The fifth electron miniband of a nonpolar GaN/AlGaN superlattice with eight layers in 14.3 nm

At zero in-plane momentum, an electron's envelope u(z) has H = −(d/dz) p (d/dz) + V, with p = (38.1/m) meV nm² for a relative mass m. These model layers repeat without end:

layer | material | d (nm) | V (meV) | m
1 | Al0.25Ga0.75N | 1.5 | 400 | 0.23
2 | GaN | 2 | 0 | 0.2
3 | Al0.25Ga0.75N | 0.8 | 400 | 0.23
4 | GaN | 2.5 | 0 | 0.2
5 | Al0.25Ga0.75N | 1 | 400 | 0.23
6 | GaN | 3 | 0 | 0.2
7 | Al0.25Ga0.75N | 1 | 400 | 0.23
8 | GaN | 2.5 | 0 | 0.2

Enclose miniband 5 for all Bloch vectors, in meV.

All bounds are rounded outwards (lower ones down, upper ones up). Widths, gaps and percentages come from the printed bounds.

A free (Neumann) cut lets u jump, so it can only lower the levels. A hard (Dirichlet) one forces u = 0, and can only raise them. Neither leaves any dependence on the Bloch vector. Cutting all eight interfaces leaves boxes with levels V + p(jπ/d)², from j = 0 if free and j = 1 if hard. Here p ≈ 165.652, 190.50, 165.652, 190.50, 165.652, 190.50, 165.652, 190.50 and pπ²/d² ≈ 726.63, 470.04, 2554.6, 300.83, 1634.9, 208.91, 1634.9, 300.83. Rounded outwards, the free levels start 0, 0, 0, 0, 208, 300 and the hard ones 209, 301, 301, 471, 836, 1127.

Cutting through the middles of layers 1, 3, 5 and 7 leaves four wells.

between layers | lowest free levels ≥ | lowest hard levels ≤
1 and 3 | 107.7, 431.7 | 206.2, 816.0
3 and 5 | 78.8, 340.9 | 163.8, 657.3
5 and 7 | 68.1, 278.6, 645.2 | 119.8, 480.1, 1081.2
7 and 1 | 90.5, 348.3 | 145.7, 579.5

Sorted, these put miniband 5 in [278.6, 480.1] and miniband 6 above 340.9, which doesn't separate them.

Each level is certified by a count. A layer's solution with end values u and w gives ⟨H − E⟩ = a(u² + w²) − 2buw, where q = √(|E − V|/p), a = pq cot qd and b = pq/sin qd (hyperbolic if E < V). Adding these forms gives an exact Schur complement, a cyclic matrix in which neighbouring interfaces couple by −b (the last by +b if u is antiperiodic). So the levels below E number Σ ⌊qd/π⌋, over layers with E > V, plus that matrix's negative pivots (Wittrick–Williams).

By Floquet theory the bottom of miniband 5 is the fifth periodic level. At E = 323.5, with p and q unrounded in the later columns:

layer | E − V | q | qd | a | b
1 | −76.5 | 0.6796 | 1.019 | 146.273 | 93.399
2 | 323.5 | 1.3031 | 2.606 | −418.568 | 486.648
3 | −76.5 | 0.6796 | 0.544 | 227.074 | 197.206
4 | 323.5 | 1.3031 | 3.258 | 2125.894 | −2140.340
5 | −76.5 | 0.6796 | 0.680 | 190.400 | 153.557
6 | 323.5 | 1.3031 | 3.909 | 257.135 | −357.414
7 | −76.5 | 0.6796 | 0.680 | 190.400 | 153.557
8 | 323.5 | 1.3031 | 3.258 | 2125.894 | −2140.340

From the interface before layer 1, the diagonal is 2272.167, −272.295, −191.494, 2352.968, 2316.294, 447.535, 447.535, 2316.294 and the corner entry 2140.340. These rounded entries have pivots 2272, −276, 666, 2295, 320, 374, 106, 0.71, of the same signs as the exact ones, so the count is 3 + 1 = 4 and the bottom is above 323.5.

The top of miniband 5 is the fifth antiperiodic level. At E = 334.4:

layer | E − V | q | qd | a | b
1 | −65.6 | 0.6293 | 0.944 | 141.4382 | 95.5928
2 | 334.4 | 1.3249 | 2.650 | −471.1735 | 534.5163
3 | −65.6 | 0.6293 | 0.503 | 224.2699 | 198.5704
4 | 334.4 | 1.3249 | 3.312 | 1464.4019 | −1485.9933
5 | −65.6 | 0.6293 | 0.629 | 186.9625 | 155.2037
6 | 334.4 | 1.3249 | 3.975 | 229.3811 | −341.0555
7 | −65.6 | 0.6293 | 0.629 | 186.9625 | 155.2037
8 | 334.4 | 1.3249 | 3.312 | 1464.4019 | −1485.9933

From the interface before layer 1, the diagonal is 1605.8401, −329.7353, −246.9036, 1688.6718, 1651.3644, 416.3436, 416.3436, 1651.3644 and the corner entry −1485.9933. These rounded entries have pivots 1606, −335, 605, 1623, 291, 334, 67.7, −0.14, of the same signs as the exact ones, so the count is 3 + 2 = 5 and the top is below 334.4.

Bisecting on the same count gives the levels for each choice of cut:

cut at | bottom ≥ | top ≤ | excess over the last row's width | time
every interface | 208 | 836 | 5688% | –
every barrier | 278.6 | 480.1 | 1757% | 0.4 s
middle of layer 1 only | 321.3 | 335.7 | 33% | 62 ms on average
middle of layer 2 only | 177 | 402 | 1974% | –
middle of layer 3 only | 317.6 | 337.3 | 82% | –
middle of layer 4 only | 181 | 398 | 1900% | –
middle of layer 5 only | 306.2 | 368.4 | 473% | –
middle of layer 6 only | 171 | 335 | 1412% | –
middle of layer 7 only | 308.0 | 371.8 | 488% | –
middle of layer 8 only | 171 | 393 | 1946% | –
no cut | 323.55 | 334.40 | – | 56 ms

The free cut in layer 5 loses about 17 at the bottom. Adding γu² just after it and subtracting γu² just before it changes nothing in the uncut crystal, but makes the bound 317.52 at γ = 48, 323.55 at γ = 96 and 272.44 at γ = 190 meV nm. These γ are chosen from the uncut crystal's edge state, as about half, once and twice its p(du/dz)/u ≈ 96.2 there.

With no cut, the bottom is also at most 323.56 and the top at least 334.39, so the width lies in [10.83, 10.85]. Miniband 4 ends in [170.31, 170.32], so the gap below lies in [153.23, 153.25]. Miniband 6 starts in [401.77, 401.78], so the gap above lies in [67.37, 67.39].